Three-spin clusters in a Heisenberg magnet on a hexagon

Site i has spin sᵢ and spin vector Sᵢ (ħ = 1). Enclose the lowest eigenvalue E₀ of
  (a) H = 2S₁·S₂ + S₁·S₆ + 2S₂·S₃ + S₃·S₄ + 2S₄·S₅ + 2S₅·S₆, with all spins 1/2
  (b) H = 3S₁·S₂ + 2S₁·S₆ − S₂·S₃ + 2S₃·S₄ + 3S₄·S₅ − S₅·S₆, with all spins 1/2

Bounds are rounded outwards (lower ones down, upper ones up). Percentages come from the rounded numbers as printed.

(a) Giving each term its own lowest eigenvalue, E₀ ≥ −15/2. On the doublets of three spins ½, the swaps 2Sᵢ·Sⱼ + ½ act as reflections in mirrors 60° apart. So a cluster with couplings u, v, w has the levels −(u + v + w)/4 ± R/2, with R² = u² + v² + w² − uv − uw − vw, and a quartet at (u + v + w)/4. Split H into these parts:
  2S₁·S₂ + 2S₂·S₃ has R² = 4 + 4 − 4 = 4, minimum −2
  S₁·S₆ + S₅·S₆ has R² = 1 + 1 − 1 = 1, minimum −1
  S₃·S₄ + S₄·S₅ has R² = 1, minimum −1
  S₄·S₅ + S₅·S₆ has R² = 1, minimum −1
The shared terms add up: 1 + 1 = 2 for S₅·S₆, S₄·S₅. So E₀ ≥ −5.

For an upper bound, take 3a + 3b − c, where a = (1,2)(3,4)(5,6), b = (1,6)(2,3)(4,5), c = (1,3)(2,5)(4,6) are products of singlets (↑↓ − ↓↑)/√2. Between two of them, Sᵢ·Sⱼ is −3/4 or 3/4 times the overlap if their bonds link i to j in an odd or even number of steps, and otherwise 0. So
  ⟨a|H|a⟩ = (3/4)(−2 − 1 − 2) = −15/4
  ⟨a|b⟩ = 1/4, ⟨a|H|b⟩ = (3/16)(−2 − 1 − 2 − 1 − 2 − 2) = −15/8
  ⟨a|c⟩ = 1/4, ⟨a|H|c⟩ = (3/16)(−2 − 1 + 2 − 1 + 2 − 2) = −3/8
  ⟨b|H|b⟩ = (3/4)(−1 − 2 − 2) = −15/4
  ⟨b|c⟩ = 1/4, ⟨b|H|c⟩ = (3/16)(2 − 1 − 2 − 1 − 2 + 2) = −3/8
  ⟨c|H|c⟩ = (3/4)(0) = 0
and ⟨H⟩ = [9·(−15/4) + 18·(−15/8) − 6·(−3/8) + 9·(−15/4) − 6·(−3/8)]/[9 + 18·(1/4) − 6·(1/4) + 9 − 6·(1/4) + 1] = −387/82 ≤ −4.7195.

Hence −5 ≤ E₀ ≤ −4.7195, a gap of 5.9% of the trial energy's depth below the spectrum's mean (at 0). Numerically (uncertified) E₀ ≈ −4.7361, so the lower bound has 94% of the slack.

(b) Term by term, E₀ ≥ −8. Split H into these parts:
  (1/3)S₁·S₂ − S₂·S₃ has R² = 1/9 + 1 + 1/3 = 13/9, minimum 1/6 − √13/6
  (8/3)S₁·S₂ + 2S₁·S₆ has R² = 64/9 + 4 − 16/3 = 52/9, minimum −7/6 − √13/3
  2S₃·S₄ + (8/3)S₄·S₅ has R² = 4 + 64/9 − 16/3 = 52/9, minimum −7/6 − √13/3
  (1/3)S₄·S₅ − S₅·S₆ has R² = 13/9, minimum 1/6 − √13/6
Here 1/3 + 8/3 = 3 for S₁·S₂; 8/3 + 1/3 = 3 for S₄·S₅. So E₀ ≥ −2 − √13 ≥ −5.6056.

For an upper bound, take the state with
  S₁ and S₂ + S₆ (spin 1) coupled to spin 1/2 up, with scalar product −1 and ⟨S₁ᶻ⟩ = −1/6, ⟨S₂ᶻ⟩ = ⟨S₆ᶻ⟩ = 1/3
  S₄ and S₃ + S₅ (spin 1) coupled to spin 1/2 up, with scalar product −1 and ⟨S₃ᶻ⟩ = ⟨S₅ᶻ⟩ = 1/3, ⟨S₄ᶻ⟩ = −1/6
In a group of sites at its largest spin p, Sᵢ acts as sᵢ/p times the group's spin, and an inner bond gives sᵢsⱼ. The moments follow from a rule: if spins p and q are coupled to total spin S with Sᶻ = S, the first has the mean z component [S(S+1) + p(p+1) − q(q+1)]/(2S + 2). A bond between separate factors of the state gives ⟨Sᵢᶻ⟩⟨Sⱼᶻ⟩. This gives ⟨H⟩ = 3·(−1/2) + 2·(−1/2) − (1/3)·(1/3) + 2·(−1/2) + 3·(−1/2) − (1/3)·(1/3) = −47/9 ≤ −5.2222.

Hence −5.6056 ≤ E₀ ≤ −5.2222, a gap of 7.3% of the trial energy's depth below the spectrum's mean (at 0). Numerically E₀ ≈ −5.3943, so the lower bound has 55% of the slack.